Bounds on the pair-binding energy of a 12-site piece of the triangular lattice in the attractive Hubbard model

The sites, with one orbital each, lie on a triangular grid:

   1
 2   3   4   5   6   7
       8   9      10
    11  12

The 18 nearest-neighbour bonds are 1–2–…–7, 8–9, 11–12, 1–3, 3–8, 4–8, 4–9, 5–9, 6–10, 7–10, 8–11, 8–12 and 9–12. The Hamiltonian is H = −Σ tᵢⱼhᵢⱼ + U Σ nᵢ↑nᵢ↓, where hᵢⱼ = Σσ (c†ᵢσ cⱼσ + h.c.) hops along a bond. The hopping tᵢⱼ is 0.5 on 5–6, and 1 on the other bonds, with U = −8.

E(N) is the lowest energy of this finite lattice model with N electrons and any spin. We bound Δ = E(10) + E(8) − 2E(9).

Bounds are rounded outwards (lower ones down, upper ones up). Differences and percentages come from the printed numbers.

The one-electron levels are −3.5273, −2.0563, −1.9375, −1.2329, −0.0160, 0.4979, 1 (twice), 1.0610, 1.4980, 1.7067 and 2.0063, so nine free electrons leave an open shell, with one in the orbital at −0.0160. Site by site, the frontier orbital is (0.35, 0.35, −0.35, −0.36, 0.37, 0.09, −0.09, −0.35, 0.32, −0.09, 0.03, 0.35) at −0.0160.

energy | N = 8 | N = 9 | N = 10 | second difference
free electrons | −17.5080 | −17.5240 | −17.5400 | 0.0000
least interaction energy | −32 | −32 | −40 | −8
best determinant found (upper bounds) | −35.439 | −37.333 | −43.318 | −4.091
Lanczos vector (upper bounds) | −37.346 | −39.352 | −45.308 | −3.950

The Lanczos vectors have spins 0, 1/2 and 0. To prove Δ < 0, a lower bound on E(9) must exceed the mean of its neighbours' upper bounds, −41.327. For each N we minimize ⟨H⟩ over moments for which ⟨A†B⟩ is a positive semidefinite matrix and ⟨A†(Σnᵢ − N)⟩ = 0, averaging over the four permutations of the sites that preserve H, and verify the dual solution in interval arithmetic. For N = 9 every multiplet has a member with total Sᶻ = ½, so that is fixed too. Rung 0 draws A and B from 1, cᵢσ, nᵢ, nᵢ↑nᵢ↓, cᵢ↑cᵢ↓ and the spins Sᵢ, and each later rung adds a family, all together with adjoints, spin-rotated images and i ↔ j.

rung | added | most moments | seconds | E(8) ≥ | E(9) ≥ | E(10) ≥ | Δ ≥ | Δ ≤
0 | – | 635 | 0.3 | −49.508 | −49.524 | −57.540 | −28.344 | 16.394
1 | nᵢ↓cᵢ↑ on the 12 sites | 913 | 0.8 | −38.185 | −41.238 | −46.637 | −6.118 | −0.178
2 | c†ⱼ↓cᵢ↑cᵢ↓ on the 18 bonds | 2617 | 11 | −38.046 | −40.638 | −46.432 | −5.774 | −1.378

Rung 1 is the first to prove Δ < 0, so no chemical potential makes N = 9 the ground state. Moving one electron between two separate copies that hold 9 each lowers their total energy by 1.378 to 5.774. The last brackets on the three energies are 0.700, 1.286 and 1.124 wide, which makes that on Δ 4.396 wide, or 111% of the trial states' |Δ|.

Rung 2 gives these bounds when it is told less about the sector. With only the mean number fixed, it admits an equal mixture of 8 and 10 electrons, so no list of operators could prove Δ < 0.

rung 2 with | E(8) ≥ | E(9) ≥ | E(10) ≥ | Δ ≥ | Δ ≤
no condition on Sᶻ | −38.046 | −42.290 | −46.432 | −5.774 | 1.926
only ⟨Σnᵢ⟩ = N | −38.046 | −42.290 | −46.432 | −5.774 | 1.926

These are some of the last rung's uncertified moments, with the symmetry-averaged trial states' in brackets.

moment | N = 8 | N = 9 | N = 10
⟨n₁⟩ | 0.580 (0.613) | 0.706 (0.752) | 0.814 (0.856)
⟨n₃⟩ | 0.866 (0.782) | 0.864 (0.776) | 0.908 (0.858)
⟨n₄⟩ | 0.692 (0.733) | 0.742 (0.657) | 0.823 (0.833)
⟨n₅⟩ | 0.627 (0.668) | 0.824 (1.237) | 0.922 (1.188)
⟨n₆⟩ | 0.736 (0.688) | 0.771 (0.663) | 0.831 (0.663)
⟨n₇⟩ | 0.652 (0.656) | 0.710 (0.676) | 0.788 (0.675)
⟨n₈⟩ | 0.726 (0.631) | 0.725 (0.706) | 0.785 (0.779)
Σ⟨nᵢ↑nᵢ↓⟩ | 3.373 (3.372) | 3.562 (3.491) | 4.381 (4.404)

Around other electron numbers, rung 2 gives:

N | E(N) ≥ | E(N) ≤ | Δ ≥ | trial Δ | Δ ≤
5 | −23.339 | −22.217 | – | – | –
6 | −29.246 | −28.657 | 1.718 | 4.004 | 5.182
7 | −32.257 | −31.093 | −5.106 | −3.817 | −1.489
8 | −38.046 | −37.346 | 1.797 | 4.247 | 5.647
9 | −40.638 | −39.352 | −5.774 | −3.950 | −1.378
10 | −46.432 | −45.308 | 1.376 | 4.265 | 6.513
11 | −48.602 | −46.999 | −6.654 | −4.282 | −1.076
12 | −54.220 | −52.972 | 1.111 | 4.352 | 6.848
13 | −56.231 | −54.593 | – | – | –